C₂¹¹⁺ at a bond length of 1.5, lowest δg state: from a local energy fitted at a few configurations to a proof

An electron moves around two fixed nuclei on the z axis: A, of charge 6, at z = −0.75, and B, of charge 6, at z = 0.75. Its distances are a from A and b from B. E is the lowest level with angular momentum 2 about the z axis. In atomic units, without the constant Coulomb energy between A and B,
  H = −∇²/2 + V, with V = −6/a − 6/b.
A large variational calculation gives E ≈ −5.53847 (computed), and the continuum for this symmetry starts at 0. The task is to prove a lower bound without a basis set.

The configurations are |a − b| ≤ 1.5 ≤ a + b. Let c = (a² + b² − 2.25)/(2ab), the cosine of the angle between the directions to A and B. The lowest state is unique and has no nodes beyond those that its symmetry forces, so it is χ times a function of a and b that is symmetric in a and b, where χ = (x + iy)². As ∇²χ = 0, ∇²(χf) = χΔf, where Δf = ∇²f + 2∇χ·∇f/χ. Then
  |∇a|² = 1, |∇b|² = 1, ∇a·∇b = c, Δa = 6/a, Δb = 6/b.

The local energy of φ = χ exp(−S) is
  W = Hφ/φ = V + ΔS/2 − |∇S|²/2.
For any state ψ of this form, integration by parts gives ⟨ψ|H − W|ψ⟩ = ∫|∇ψ − ψ∇φ/φ|²/2 ≥ 0, so E ≥ inf W (Barta's inequality). Here S must be finite inside the region. It may have cusps, but no kink across a surface, which would add a delta function to W. It is easy to choose the coefficients that maximize the lowest W on a sample of configurations, but that proves nothing, since the optimum tends to push W down wherever it is not sampled. So minimize W numerically to find a counterexample, a simple configuration where W is lower, add it to the sample, and optimize again. The coefficients are rounded one at a time, optimizing the rest again. Rounding can lower W a little. The final bound is a round number just below inf W, and its gap to E comes from the printed numbers. Where W can diverge, the constraint is that its leading coefficient is not negative. Limits are for ε → 0⁺.

Take S = α(a + b) + β(a − b)⁴ + γ ln(2 + ab), for which
  W = 3(α − 2)/a + 12β(a − b)³/a + 3(α − 2)/b − 12β(a − b)³/b + 12β(a − b)² − 12βc(a − b)² + 3γa/(b(2 + ab)) + 3γb/(a(2 + ab)) + γc/(2 + ab) − γa²/(2(2 + ab)²) − γb²/(2(2 + ab)²) − γabc/(2 + ab)² − (α + 4β(a − b)³ + γb/(2 + ab))²/2 − (α − 4β(a − b)³ + γa/(2 + ab))²/2 − c(α + 4β(a − b)³ + γb/(2 + ab))(α − 4β(a − b)³ + γa/(2 + ab)).
The last two terms of S were picked by scanning about 25 simple ones, with constants sized from the variational wave function. That scan already optimized S over all configurations, and proved E ≥ −5.85 with
  S = 0.92(a + b) − 0.05(a − b)⁴ + 1.7 ln(2 + ab).
Here the coefficients are found again from a sample, and the known optimum's gap to E sets how finely to round, and when to stop.

Begin with a sample of typical configurations, drawn at random from the variational wave function and moved to the nearest points of a coarse grid:
  a = 1.5, b = 1 (on the side of B): W = −4α²/3 − 20αγ/21 − β²/6 + βγ/21 − 17γ²/98 + 5α + 3β/2 + 523γ/294 − 10
  a = 1.35, b = 1.15 (on the side of B): W ≈ −9.66 + 4.83α + 0.329β + 1.63γ − (1.14α + 0.399γ)² − (0.027β − 0.0237γ)²
  a = 2, b = 1.5 (on the side of B): W ≈ −7 + 3.5α + 0.75β + 1.18γ − (1.29α + 0.452γ)² − (0.289β − 0.0289γ)²
  a = 1.75, b = 0.75 (on the side of B): W ≈ −11.43 + 5.714α − 3.429β + 2.432γ − (1.234α + 0.4658γ)² − (2.76β − 0.1042γ)²

Round 1. The best coefficients for the sample are about γ = 3.4, β = 0.071 and α = 0.27, and the lowest W in it is then −5.56.
A counterexample is a = 1.5 + ε, b = ε (at B), where
  εW → 3α − 81β/2 + 9γ/4 − 6.
With these coefficients that is −0.42, so W → −∞. Add it to the sample.

Round 2. The best coefficients for the sample are about γ = 3.3, β = 0.058 and α = 0.31, and the lowest W in it is then −5.57.
A counterexample is a = 2, b = 0.5 (on the axis, on the side of B), where
  W ≈ −15 + 7.5α − 60.75β + 4.236γ − (1.414α + 0.5893γ)².
With these coefficients that is −7.90. Add it to the sample.

Round 3. The best coefficients for the sample are about γ = 2.9, β = 0.009 and α = 0.43, and the lowest W in it is then −5.57.
A counterexample is a = 0.75, b = 0.75 (between A and B, in the midplane), where
  W = 8α + 80γ/41 − 16.
With these coefficients that is −6.90. Add it to the sample.

Round 4. The best coefficients for the sample are about γ = 1.9, β = −0.061 and α = 0.832, and the lowest W in it is then −5.64.
A counterexample is a = 1.1, b = 0.4 (between A and B, on the side of B), where
  W ≈ −20.455 + 10.227α + 5.2118β + 3.3773γ − (1.9403β − 0.20286γ)².
With these coefficients that is −6.10. Add it to the sample.

Round 5. The best coefficients for the sample are about γ = 2.1, β = −0.016 and α = 0.784, and the lowest W in it is then −5.64.
A counterexample is a = 2.5, b = 1 (on the axis, on the side of B), where
  W ≈ −8.4 + 4.2α − 24.3β + 1.853γ − (1.414α + 0.55γ)².
With these coefficients that is −5.95. Add it to the sample.

Round 6. The best coefficients for the sample are about γ = 1.96, β = −0.03 and α = 0.84, and the lowest W in it is then −5.66.
A counterexample is a = 2, b = 1 (on the side of B), where
  W ≈ −9 + 4.5α − 2.25β + 1.805γ − (1.299α + 0.4871γ)² − (2.236β − 0.06988γ)².
With these coefficients that is −5.84. Add it to the sample.

Round 7. The best coefficients for the sample are about γ = 2.6, β = −0.068 and α = 0.66, and the lowest W in it is then −5.81.
A counterexample is a = 2.2, b = 1.3 (on the side of B), where
  W ≈ −7.34 + 3.67α − 0.306β + 1.33γ − (1.32α + 0.476γ)² − (1.46β − 0.0465γ)².
With these coefficients that is −5.93. Add it to the sample.

Round 8. The best coefficients for the sample are about γ = 1.5, β = −0.074 and α = 0.993, and the lowest W in it is then −5.82.
No configuration is much lower now. With S = 0.993(a + b) − 0.074(a − b)⁴ + 1.5 ln(2 + ab), the inequality W ≥ −5.85, with its denominators cleared, was verified rigorously for all configurations by Bernstein subdivision. That proves E ≥ −5.85, which leaves a gap of 0.31 to the computed E. This bound is the same as the one that the scan had already proved. Without rounding, the lowest W in the sample could reach −5.81 (computed). So no coefficients can give more than about that, and the rest of the gap needs more terms.